Three proposed lower bounds for three attracting masses, 2, 3 and 7

In the 3D continuum (ħ = 1), three particles with masses 2, 3 and 7 have
H = p₁²/4 + p₂²/6 + p₃²/14 − 5/r₁₂ − 2/r₁₃ − 2/r₂₃.
E is the bottom of the spectrum at zero total momentum.
Test these claims.
(a) The local energy of exp(−6r₁₂ − 28r₁₃/9 − 4.2r₂₃) is −1004/45 − (28/3)·cos θ₁ − 8.4·cos θ₂ − (28/15)·cos θ₃, with θᵢ the angle at i. A triangle's cosines sum to at most 3/2, at 60°, so E ≥ −1004/45 − (28/3 + 8.4 + 28/15)/2.
(b) The local energy of exp(−3r₁₂ − 14r₁₃/9 − 2.1r₂₃) is at least its value for a large triangle, where the 1/r terms vanish and no cosine exceeds 1: E ≥ (−15 − 28/9 − 4.2 − 28/3 − 8.4 − 28/15)/4.
(c) With reduced masses 1.2, 14/9 and 2.1, no pair can lie below its own ground state, so E ≥ −15 − 28/9 − 4.2.

Final and intermediate bounds are rounded outwards (lower ones down, upper ones up) unless marked otherwise, with their coefficients rounded in the safe direction. The gap comes from the printed bounds.

1. A trial state. Any state's mean energy bounds E from above. Put r₁₂ = x + y, r₁₃ = x + z, r₂₃ = y + z, with volume r₁₂r₁₃r₂₃ dx dy dz. For the weight exp(−αx − βy − γz), let Π = αβγ. In units of 1/Π³, the overlap (the integral of 1) is 2(α + β + γ)(αβ + αγ + βγ) − 4Π, and the integral of 1/r₁₂ is 2α²β² + (α + β + γ)Π. By parts, ψ = e^(−F) has ⟨p²⟩ = ⟨∇²F⟩/2. Take ψ = exp(−3r₁₂/2 − r₁₃ − 3r₂₃/2).
ψ² has (α, β, γ) = (5, 6, 5), Π = 150 and overlap 2·16·85 − 4·150 = 2120. 1/r₁₂ gives 2·30² + 2400 = 4200, 1/r₁₃ gives 2·25² + 2400 = 3650 and 1/r₂₃ gives 2·30² + 2400 = 4200.
Then p₁² gives (3/2)·4200 + 3650 = 9950, p₂² gives (3/2)·4200 + (3/2)·4200 = 12600 and p₃² gives 3650 + (3/2)·4200 = 9950. The kinetic energy is (1/4)·9950 + (1/6)·12600 + (1/14)·9950 = 74175/14 and the net attraction is 5·4200 + 2·3650 + 2·4200 = 36700.
Multiplying the exponents by λ gives ⟨H⟩ ≤ 2.4992λ² − 17.311λ. At λ ≈ 3.463, E ≤ −17.311²/(4·2.4992) ≤ −29.97.

2. A bound that holds. Each of these momenta is conjugate to its pair's separation, and is squared using p₁ + p₂ + p₃ = 0:
k₁₂ = 0.6p₁ − 0.4p₂, k₁₂² = 0.6p₁² + 0.4p₂² − 0.24p₃²
k₁₃ = p₁/2 − p₃/2, k₁₃² = p₁²/2 − p₂²/4 + p₃²/2
k₂₃ = 0.4p₂ − 0.6p₃, k₂₃² = −0.24p₁² + 0.4p₂² + 0.6p₃²
The kinetic energy is at least 0.358k₁₂² + 0.14k₁₃² + 0.145k₂₃², term by term:
p₁²: 0.6·0.358 + (1/2)·0.14 − 0.24·0.145 = 1/4
p₂²: 0.4·0.358 − (1/4)·0.14 + 0.4·0.145 ≤ 1/6
p₃²: −0.24·0.358 + (1/2)·0.14 + 0.6·0.145 ≤ 1/14
As ak² − g/r ≥ −g²/(4a), E ≥ −(25/0.358 + 4/0.14 + 4/0.145)/4 ≥ −31.50.

3. The claims.
(a) comes to −32.11 (rounded up). That's true, as E ≥ −31.50, but the argument fails. With unequal weights the equilateral triangle isn't the worst: the cosine terms reach 28/3 + 8.4 − 28/15 ≈ 15.87, not 9.8.
(b) comes to −10.48 (rounded down), and is false: the trial state lies at least 19.49 below it. Those exponents are half the cusp values, so −5/(2r₁₂) − 1/r₁₃ − 1/r₂₃ is left over and the local energy has no lower bound.
(c) comes to −22.32 (rounded down), and is false: the trial state lies at least 7.65 below it. At zero total momentum the pairs' kinetic energies add up to the total only with the weights (mᵢ + mⱼ)/12, which are 5/12, 3/4 and 5/6.

Result: −31.50 ≤ E ≤ −29.97. The gap is 5.1% of the trial state's total binding, 29.97.